Casimir bounds for a Heisenberg magnet on a strip of three triangles

Site i has spin sᵢ and spin vector Sᵢ (ħ = 1). Enclose the lowest eigenvalue E₀ of
  (a) H = S₁·S₂ + 3S₁·S₃ + 2S₂·S₃ + 2S₂·S₄ + 2S₃·S₄ + 3S₃·S₅ + S₄·S₅, with all spins 1
  (b) H = S₁·S₂ + S₁·S₃ + S₂·S₃ + S₂·S₄ + S₃·S₄ + S₃·S₅ + S₄·S₅, with spin 1/2 on sites 1, 3 and 5; 5/2 on sites 2 and 4
  (c) H = S₁·S₂ + 2S₁·S₃ + 2S₂·S₃ + S₂·S₄ + 2S₃·S₄ + 2S₃·S₅ + S₄·S₅, with spin 1/2 on sites 1 and 5; 5/2 on sites 2, 3 and 4

Bounds are rounded outwards (lower ones down, upper ones up). Percentages come from the rounded numbers as printed.

(a) Giving each term its own lowest eigenvalue, E₀ ≥ −28. Larger blocks can do better, and the addition of angular momenta solves some of them.

If the spins of two groups of sites add up to p ≥ q, the scalar product of their spin vectors is at least −q(p + 1). Allowing stars (a site with some of its neighbours), write H as the sum of the left sides in
  S₂·(S₁ + S₄) ≥ −1·3 = −3
  S₃·(S₁ + S₅) ≥ −3
  2S₃·(S₁ + S₂ + S₄ + S₅) ≥ −2·1·5 = −10
  S₄·(S₂ + S₅) ≥ −3
The shared terms add up: 1 + 1 = 2 for S₂·S₄; 1 + 2 = 3 for S₁·S₃, S₃·S₅. So E₀ ≥ −19.

Over all pairs of a group with total spin S, Σ Sᵢ·Sⱼ = [S(S+1) − Σ sᵢ(sᵢ+1)]/2. Allowing fully connected groups, write H as the sum of the left sides in
  (1/3)S₂·(S₁ + S₄) ≥ −(1/3)·1·3 = −1
  (7/3)S₃·(S₁ + S₅) ≥ −(7/3)·1·3 = −7
  (1/3)S₄·(S₂ + S₅) ≥ −1
  (2/3)[S₁·S₂ + S₁·S₃ + S₂·S₃] ≥ (2/3)(0 − 3·2)/2 = −2
  (4/3)[S₂·S₃ + S₂·S₄ + S₃·S₄] ≥ (4/3)(0 − 3·2)/2 = −4
  (2/3)[S₃·S₄ + S₃·S₅ + S₄·S₅] ≥ −2
Here 1/3 + 2/3 = 1 for S₁·S₂, S₄·S₅; 1/3 + 1/3 + 4/3 = 2 for S₂·S₄; 7/3 + 2/3 = 3 for S₁·S₃, S₃·S₅; 2/3 + 4/3 = 2 for S₂·S₃; 4/3 + 2/3 = 2 for S₃·S₄. So E₀ ≥ −17. Allowing bipartite blocks (two groups with every bond between them) gains nothing.

For an upper bound, take the state with
  S₃ and S₁ + S₅ (spin 2) coupled to spin 1 up, with scalar product −3 and ⟨S₁ᶻ⟩ = ⟨S₅ᶻ⟩ = 3/4, ⟨S₃ᶻ⟩ = −1/2
  the singlet S₂·S₄ = −2
In a group of sites at its largest spin p, Sᵢ acts as sᵢ/p times the group's spin, and an inner bond gives sᵢsⱼ. The moments follow from a rule: if spins p and q are coupled to total spin S with Sᶻ = S, the first has the mean z component [S(S+1) + p(p+1) − q(q+1)]/(2S + 2). A bond between separate factors of the state gives ⟨Sᵢᶻ⟩⟨Sⱼᶻ⟩. This gives ⟨H⟩ = 3·(−3/2) + 2·(−2) + 3·(−3/2) = −13.

Hence −17 ≤ E₀ ≤ −13, a gap of 31% of the trial energy's depth below the spectrum's mean (at 0). Numerically (uncertified) E₀ ≈ −13.3302, so the lower bound has 92% of the slack.

(b) Term by term, E₀ ≥ −69/4.

Allowing stars, write H as the sum of the left sides in
  (1/2)S₁·(S₂ + S₃) ≥ −(1/2)·(1/2)·4 = −1
  (1/2)S₂·(S₁ + S₃ + S₄) ≥ −(1/2)·(5/2)·(9/2) = −45/8
  (1/2)S₃·(S₁ + S₂ + S₄ + S₅) ≥ −(1/2)·(1/2)·7 = −7/4
  (1/2)S₄·(S₂ + S₃ + S₅) ≥ −45/8
  (1/2)S₅·(S₃ + S₄) ≥ −1
Here 1/2 + 1/2 = 1 for S₁·S₂, S₁·S₃, S₂·S₃, S₂·S₄, S₃·S₄, S₃·S₅, S₄·S₅. So E₀ ≥ −15.

Allowing fully connected groups, write H as the sum of the left sides in
  S₁·(S₂ + S₃) ≥ −(1/2)·4 = −2
  S₅·(S₃ + S₄) ≥ −2
  S₂·S₃ + S₂·S₄ + S₃·S₄ ≥ (3/4 − 2·(35/4) − 3/4)/2 = −35/4
So E₀ ≥ −51/4 = −12.75. Allowing bipartite blocks gains nothing.

For an upper bound, take the state with
  S₁ + S₄ (spin 3) and S₂ + S₅ (spin 3) coupled to spin 0, with scalar product −12
  S₃ᶻ = 1/2
This gives ⟨H⟩ = −5/3 − 25/3 − 5/3 = −35/3 ≤ −11.6666.

Hence −12.75 ≤ E₀ ≤ −11.6666, a gap of 9.3% of the trial energy's depth below the spectrum's mean (at 0). Numerically E₀ ≈ −11.7418, so the lower bound has 93% of the slack.

(c) Term by term, E₀ ≥ −217/4.

Allowing stars, write H as the sum of the left sides in
  (1/2)S₁·(S₂ + S₃) ≥ −(1/2)·(1/2)·6 = −3/2
  (1/2)S₂·(S₁ + S₃ + S₄) ≥ −(1/2)·(5/2)·(13/2) = −65/8
  (3/2)S₃·(S₁ + S₂ + S₄ + S₅) ≥ −(3/2)·(5/2)·7 = −105/4
  (1/2)S₄·(S₂ + S₃ + S₅) ≥ −65/8
  (1/2)S₅·(S₃ + S₄) ≥ −3/2
Here 1/2 + 1/2 = 1 for S₁·S₂, S₂·S₄, S₄·S₅; 1/2 + 3/2 = 2 for S₁·S₃, S₂·S₃; 3/2 + 1/2 = 2 for S₃·S₄, S₃·S₅. So E₀ ≥ −91/2 = −45.5.

Allowing fully connected groups, write H as the sum of the left sides in
  S₃·(S₁ + S₅) ≥ −1·(7/2) = −7/2
  S₁·S₂ + S₁·S₃ + S₂·S₃ ≥ (3/4 − 3/4 − 2·(35/4))/2 = −35/4
  S₂·S₃ + S₂·S₄ + S₃·S₄ ≥ (3/4 − 3·(35/4))/2 = −51/4
  S₃·S₄ + S₃·S₅ + S₄·S₅ ≥ −35/4
Here 1 + 1 = 2 for S₁·S₃, S₃·S₅, S₂·S₃, S₃·S₄. So E₀ ≥ −135/4 = −33.75. Allowing bipartite blocks gains nothing.

For an upper bound, take the state with
  S₁ + S₂ + S₄ + S₅ (spin 6) and S₃ coupled to spin 7/2 up, with scalar product −35/2 and ⟨S₁ᶻ⟩ = ⟨S₅ᶻ⟩ = 49/108, ⟨S₂ᶻ⟩ = ⟨S₄ᶻ⟩ = 245/108, ⟨S₃ᶻ⟩ = −35/18
This gives ⟨H⟩ = 5/4 + 2·(−35/24) + 2·(−175/24) + 25/4 + 2·(−175/24) + 2·(−35/24) + 5/4 = −105/4 = −26.25.

Hence −33.75 ≤ E₀ ≤ −26.25, a gap of 29% of the trial energy's depth below the spectrum's mean (at 0). Numerically E₀ ≈ −27.1208, so the lower bound has 88% of the slack.